Proving the ground-state spin of a linear σ bridge between a t₂g¹ ion with an empty e_g orbital and an e_g³ ion as the hopping varies

The cluster has seven orbitals and six electrons, with model parameters in eV:
- ion A: orbitals xz, yz, xy and z² at ε = 1, with z² raised by 1; U = 6, J = 1
- ligand L: orbital z at ε = 0; no interaction
- ion B: orbitals z² and x²−y² at ε = −8, with x²−y² raised by 1; U = 6, J = 1
Each atom has Σ εᵢnᵢ + U Σ nᵢ↑nᵢ↓, plus Kanamori's (U − 5J/2)nᵢnⱼ − 2J Sᵢ·Sⱼ + J(c†ᵢ↑c†ᵢ↓cⱼ↓cⱼ↑ + h.c.) for each pair of its orbitals. The hopping −t Σσ (c†ᵢσ cⱼσ + h.c.) has t = 1.5 for A(z²)–L(z) and B(z²)–L(z).

Let H(λ) be this Hamiltonian with every hopping multiplied by λ. E(S) is the finite model's lowest energy with six electrons and total spin S. Which spin is lowest at each point of 1.6 ≤ λ ≤ 2.4?

Lower bounds are rounded down, intervals where the spin is proved are rounded inwards, and those that contain a crossing outwards. Percentages come from the printed intervals.

Values on a grid prove nothing in between, but each E is a minimum of functions linear in λ, and so is concave. It therefore lies above the chord through any two lower bounds, between their points, and below the straight line ⟨H(λ)⟩ of any one trial state, whose slope is that state's hopping energy per unit λ. The lower bounds below come from verified Cholesky factorizations (the numbers of multiplets are 490 for S = 0 and 588 for S = 1; 0.9 s in all), and the lines from the lowest state at each point, rounded upwards.

λ | E(0) ≥ | line above E(0) | E(1) ≥ | line above E(1) | other spins ≥
1.6 | −11.0587 | −7.2534 − 2.3782λ | −11.0390 | −7.2704 − 2.3553λ | −9.6392
1.8 | −11.5527 | −6.9498 − 2.557λ | −11.5286 | −6.9631 − 2.5363λ | −10.1642
2 | −12.0798 | −6.6594 − 2.7101λ | −12.0518 | −6.6673 − 2.6922λ | −10.7139
2.2 | −12.6353 | −6.3827 − 2.842λ | −12.6041 | −6.3841 − 2.8272λ | −11.2861
2.3 | −12.9225 | −6.2492 − 2.9014λ | −12.9094 | −5.0823 − 3.403λ | −11.5800
2.4 | −13.2155 | −6.1187 − 2.9569λ | −13.2523 | −4.9609 − 3.4547λ | −11.8788

The lines above E(0) from λ = 2 and 2.2 meet at λ ≈ 2.097801, at a height of −12.3447. The nearest rival chord, under E(1), is at −12.3219 there and clears both ends too, so S = 0 on that whole interval. Between λ = 2.3 and 2.4, the chord under E(1) minus the line −6.2492 − 2.9014λ above E(0) goes from 0.01302 to −0.03974, which gives S = 0 from 2.3 up to 2.3246. Between λ = 2.4 and 2.3, the chord under E(0) minus the line −4.9609 − 3.4547λ above E(1) goes from 0.03668 to −0.01579, which gives S = 1 from 2.4 down to 2.331. The points were chosen one at a time, each near the middle of a long stretch that was still open. Using every interval's chords and the lines from its two ends, they decide this much:

point added | proved | share of the range left open
1.6 and 2.4 | S = 0 on (1.6, 1.65); S = 1 on (2.352, 2.4) | 88%
2 | S = 0 on (1.6, 1.726) and (1.844, 2.095); S = 1 on (2.341, 2.4) | 46%
2.2 | S = 0 on (1.6, 1.726) and (1.844, 2.277); S = 1 on (2.334, 2.4) | 22%
1.8 | S = 0 on (1.6, 2.277); S = 1 on (2.334, 2.4) | 7.1%
2.3 | S = 0 on (1.6, 2.3246); S = 1 on (2.3282, 2.4) | 0.45%

The singlet and the triplet cross somewhere in 2.3246 ≤ λ ≤ 2.3282. At λ = 2.3 their lines' slopes are −2.9014 and −3.403, so raising λ favours the triplet.